A ladder of bounds on the lowest ¹A₁, ³B₂ and ¹B₂ levels of He₂H³⁺ (isosceles triangle with apex angle 120°, R = 1.25 bohr)

Two electrons move in the continuum around fixed nuclei: He(1) and He(2) are each a distance R from H, at an angle of 120°, where R = 1.25. In atomic units Ĥ = h₁ + h₂ + 1/r₁₂, with h = −∇²/2 − 2/r_He(1) − 1/r_H − 2/r_He(2). Energies omit the nuclear repulsion, 2·2/1.25 + 4/2.165 ≈ 5.048. The point group is C2v, with He(1) at (0, 1.08, −0.13), H at (0, 0, 0.50) and He(2) at (0, −1.08, −0.13). In each of the sectors ¹A₁ (totally symmetric), ³B₂ (transforming like y) and ¹B₂, the levels are E₀ ≤ E₁ ≤ …, with each multiplet counted once. Enclose E₀.

Bounds are rounded outwards (lower ones and ρ down, upper ones up). Percentage gaps come from the printed numbers.

The simplest bound unites the centres. With the hydrogen-like g_A = −∇²/2 − 5/r_A, h = (2/5)g_He(1) + (1/5)g_H + (2/5)g_He(2), so dropping the repulsion and filling each g's shells gives at least −25 for singlets (1s²) and −15.625 for triplets (1s 2s). The states of h below −0.61 are counted by the eigenvalues above 1 of its Birman–Schwinger kernel. Expanding that in 1950 Sturmians, with a bound on the rest, shows that eigenvalue number 30 is at most 0.979, so there are only 29: 12×a₁ + 7×b₂ + 7×b₁ + 3×a₂. Gaussian orbitals |i⟩ approximate those, and 6×a₁ + 3×b₂ + 3×b₁ + a₂ more allow for correlation. Bounds on their residuals prove h ≥ Σ eᵢ|i⟩⟨i| − 0.61(1 − P), where P projects on all 42. These are the main ones used below, with their radius about the centre of charge, their mean inverse distance from each kind of centre (which shows where they sit) and their e:

orbital | √⟨r²⟩ | ⟨1/r_He(1)⟩ | ⟨1/r_H⟩ | e
1a₁ | 1.13 | 1.16 | 1.10 | −4.050
1b₂ | 1.32 | 1.34 | 0.79 | −3.536
2a₁ | 1.48 | 0.81 | 1.21 | −2.304
3a₁ | 1.8 | 0.72 | 0.68 | −1.858
2b₂ | 2.3 | 0.55 | 0.55 | −1.427
3b₂ | 2.9 | 0.50 | 0.42 | −1.354

¹A₁ has 18·19/2 (a₁⊗a₁) + 10·11/2 (b₂⊗b₂) + 10·11/2 (b₁⊗b₁) + 4·5/2 (a₂⊗a₂) = 291 configurations. ³B₂ has 18·10 (a₁⊗b₂) + 10·4 (b₁⊗a₂) = 220 configurations. ¹B₂ has 18·10 (a₁⊗b₂) + 10·4 (b₁⊗a₂) = 220 configurations. Without repulsion a configuration has its bare energy, the sum of its e. A state with an electron outside P is only known to lie above −4.050 − 0.61 = −4.660, a ceiling on every bound from these orbitals. Bazley's projection restores part of the repulsion: by Cauchy–Schwarz, 1/r₁₂ is at least the operator that is (Q r₁₂ Q)⁻¹ on a set Q of configurations and 0 elsewhere, so that replacement lowers every level.

Alone in Q, a configuration is lifted by 1/⟨r₁₂⟩, which is less than its true ⟨1/r₁₂⟩, while the others stay at their bare energies. The lowest few are:

sector | configuration | bare | ⟨r₁₂⟩ | bare + 1/⟨r₁₂⟩ | ⟨1/r₁₂⟩
¹A₁ | (1a₁)² | −4.050 − 4.050 = −8.100 | 1.444 | −7.41 | 0.933
¹A₁ | (1b₂)² | −3.536 − 3.536 = −7.072 | 1.650 | −6.47 | 0.938
¹A₁ | 1a₁ 2a₁ | −4.050 − 2.304 = −6.354 | 1.575 | −5.72 | 0.895
¹A₁ | 1a₁ 3a₁ | −4.050 − 1.858 = −5.908 | 1.868 | −5.37 | 0.754
³B₂ | 1a₁ 1b₂ | −4.050 − 3.536 = −7.586 | 2.053 | −7.10 | 0.542
³B₂ | 1b₂ 2a₁ | −3.536 − 2.304 = −5.840 | 1.974 | −5.33 | 0.601
³B₂ | 1a₁ 2b₂ | −4.050 − 1.427 = −5.477 | 2.396 | −5.06 | 0.499
³B₂ | 1a₁ 3b₂ | −4.050 − 1.354 = −5.404 | 2.900 | −5.06 | 0.414
¹B₂ | 1a₁ 1b₂ | −4.050 − 3.536 = −7.586 | 1.082 | −6.66 | 1.25
¹B₂ | 1b₂ 2a₁ | −3.536 − 2.304 = −5.840 | 1.695 | −5.25 | 0.808
¹B₂ | 1a₁ 2b₂ | −4.050 − 1.427 = −5.477 | 2.365 | −5.05 | 0.554
¹B₂ | 1a₁ 3b₂ | −4.050 − 1.354 = −5.404 | 2.881 | −5.06 | 0.467

With Q made of all configurations of the lowest orbitals (30 s in all), each sector's first two levels are bounded as follows:

orbitals | size of Q in ¹A₁ | E₀ ≥ | E₁ ≥ | size of Q in ³B₂ | E₀ ≥ | E₁ ≥ | size of Q in ¹B₂ | E₀ ≥ | E₁ ≥
1 | 1 | −7.408 | −7.072 | 0 | −7.586 | −5.840 | 0 | −7.586 | −5.840
2 | 2 | −7.384 | −6.354 | 1 | −7.099 | −5.840 | 1 | −6.662 | −5.840
3 | 4 | −7.377 | −6.339 | 2 | −7.092 | −5.477 | 2 | −6.650 | −5.477
4 | 5 | −7.375 | −6.338 | 2 | −7.092 | −5.477 | 2 | −6.650 | −5.477
6 | 12 | −7.359 | −6.318 | 4 | −7.080 | −5.477 | 4 | −6.633 | −5.477
9 | 18 | −7.358 | −6.303 | 13 | −7.076 | −5.311 | 13 | −6.612 | −5.246
13 | 34 | −7.356 | −6.302 | 21 | −7.076 | −5.305 | 21 | −6.612 | −5.237
29 | 140 | −7.351 | −6.292 | 105 | −7.072 | −5.299 | 105 | −6.600 | −5.232
35 | 207 | −7.337 | −6.268 | 159 | −7.065 | −5.286 | 159 | −6.571 | −5.221
42 | 291 | −7.327 | −6.237 | 220 | −7.061 | −5.275 | 220 | −6.531 | −5.209

For a normalized ψ of K symmetrized correlated Gaussians, λ = ⟨Ĥ⟩ is an upper bound and r = (Ĥ − λ)ψ is the residual. If λ < ρ ≤ E₁, then (Ĥ − E₀)(Ĥ − ρ) ≥ 0, which gives Temple's E₀ ≥ λ − ‖r‖²/(ρ − λ). Even with half its kinetic energy, h is certified to stay above −6.3. So with T the electrons' kinetic energy and any s > 0, Ĥ + c ≥ (T + s)/2 for c = 12.6 + s/2. Dividing the product by Ĥ + c discounts the residual's short wavelengths, and gives the weighted bound E₀ ≥ λ − μ(ρ + c)/(ρ − λ) for a certified μ ≥ 2⟨r|(T + s)⁻¹|r⟩. Both norms are rounded up far enough to cover the rounding of λ.

¹A₁ has ρ = −6.237, s = 2 and c = 13.6:

K | λ | ‖r‖² | μ | Temple's bound | weighted bound | seconds
4 | −7.229 | 5.72 | 0.135 | −13.00 | −8.232 | 0.2
8 | −7.284 | 3.52 | 0.0391 | −10.65 | −7.559 | 0.5
16 | −7.2981 | 2.32 | 0.00937 | −9.49 | −7.3632 | 0.8
32 | −7.30138 | 0.878 | 0.00133 | −8.127 | −7.31059 | 2.0
64 | −7.301859 | 0.372 | 0.000142 | −7.652 | −7.302841 | 5.9
128 | −7.3019070 | 0.150 | 1.38×10⁻⁵ | −7.443 | −7.3020025 | 18
256 | −7.3019113 | 0.0648 | 1.65×10⁻⁶ | −7.3628 | −7.3019228 | 70

In the last row ρ − λ = 1.0649113, so the weighted bound subtracts 1.65×10⁻⁶·7.363/1.0649113 ≤ 0.0000115.

³B₂ has ρ = −5.275, s = 2 and c = 13.6:

K | λ | ‖r‖² | μ | Temple's bound | weighted bound | seconds
4 | −7.013 | 5.81 | 0.0784 | −10.36 | −7.389 | 0.2
8 | −7.0424 | 3.90 | 0.0207 | −9.25 | −7.1400 | 0.4
16 | −7.0495 | 1.68 | 0.00396 | −7.997 | −7.0681 | 0.9
32 | −7.05089 | 1.06 | 0.000620 | −7.648 | −7.05380 | 2.0
64 | −7.051118 | 0.329 | 5.49×10⁻⁵ | −7.237 | −7.051376 | 5.6
128 | −7.0511364 | 0.125 | 5.83×10⁻⁶ | −7.1216 | −7.0511638 | 19
256 | −7.05113815 | 0.0654 | 9.26×10⁻⁷ | −7.0880 | −7.05114250 | 67

In the last row ρ − λ = 1.77613815, so the weighted bound subtracts 9.26×10⁻⁷·8.325/1.77613815 ≤ 0.00000435.

¹B₂ has ρ = −5.209, s = 2 and c = 13.6:

K | λ | ‖r‖² | μ | Temple's bound | weighted bound | seconds
4 | −6.411 | 5.43 | 0.104 | −10.93 | −7.138 | 0.2
8 | −6.444 | 3.58 | 0.0398 | −9.35 | −6.715 | 0.4
16 | −6.4597 | 1.65 | 0.00925 | −7.78 | −6.5218 | 0.8
32 | −6.46323 | 0.854 | 0.00138 | −7.145 | −6.47247 | 1.8
64 | −6.46371 | 0.375 | 0.000178 | −6.763 | −6.46491 | 5.3
128 | −6.463776 | 0.148 | 1.68×10⁻⁵ | −6.582 | −6.463889 | 17
256 | −6.4637820 | 0.0711 | 2.44×10⁻⁶ | −6.5205 | −6.4637984 | 64

In the last row ρ − λ = 1.2547820, so the weighted bound subtracts 2.44×10⁻⁶·8.391/1.2547820 ≤ 0.0000164.

Here are the lower bounds together. In brackets is each one's gap to the best upper bound, relative to the ionization energy (the ion's ground energy, from a separate trial function, less this level's upper bound: −4.046 + 7.301 = 3.255 for ¹A₁, −4.046 + 7.051 = 3.005 for ³B₂, −4.046 + 6.463 = 2.417 for ¹B₂).

method | ¹A₁ | ³B₂ | ¹B₂
united centres | −25 (544%) | −15.625 (285%) | −25 (767%)
bare | −8.100 (25%) | −7.586 (18%) | −7.586 (46%)
Bazley, one configuration | −7.408 (3.3%) | −7.099 (1.6%) | −6.662 (8.2%)
Bazley, 42 orbitals | −7.327 (0.77%) | −7.061 (0.33%) | −6.531 (2.8%)
Temple | −7.3628 (1.9%) | −7.0880 (1.2%) | −6.5205 (2.3%)
weighted | −7.3019228 (0.00035%) | −7.05114250 (0.00014%) | −6.4637984 (0.00068%)
E₀ ∈ | [−7.3019228, −7.3019113] | [−7.05114250, −7.05113815] | [−6.4637984, −6.4637820]

³B₂ − ¹A₁ is in [0.25076880, 0.25078465], and the first row whose bound on ³B₂ proves that order is "Bazley, one configuration". ¹B₂ − ¹A₁ is in [0.8381129, 0.8381408], and the first row whose bound on ¹B₂ proves that order is "Bazley, one configuration". Adding at least 5.047 for the centres puts ¹A₁ above −2.255, at least 1.745 above separated ground-state He⁺ + He⁺ + H⁺ (−2 − 2 = −4). Adding at least 5.047 for the centres puts ³B₂ above −2.005, at least 1.995 above separated ground-state He⁺ + He⁺ + H⁺. The lowest triplet is ³B₂, as the same methods give ³A₁ ≥ −5.758, ³B₁ ≥ −5.514 and ³A₂ ≥ −5.057. The last trial functions have these means, which are not bounds (Σ runs over the electrons, and equivalent centres are averaged):

state | kinetic energy | r₁₂ | 1/r₁₂ | Σ1/r_He(1) | Σ1/r_H
¹A₁ | 3.425 | 1.81 | 0.681 | 2.338 | 2.055
³B₂ | 4.267 | 2.14 | 0.514 | 2.503 | 1.820
¹B₂ | 3.577 | 1.31 | 0.995 | 2.269 | 1.959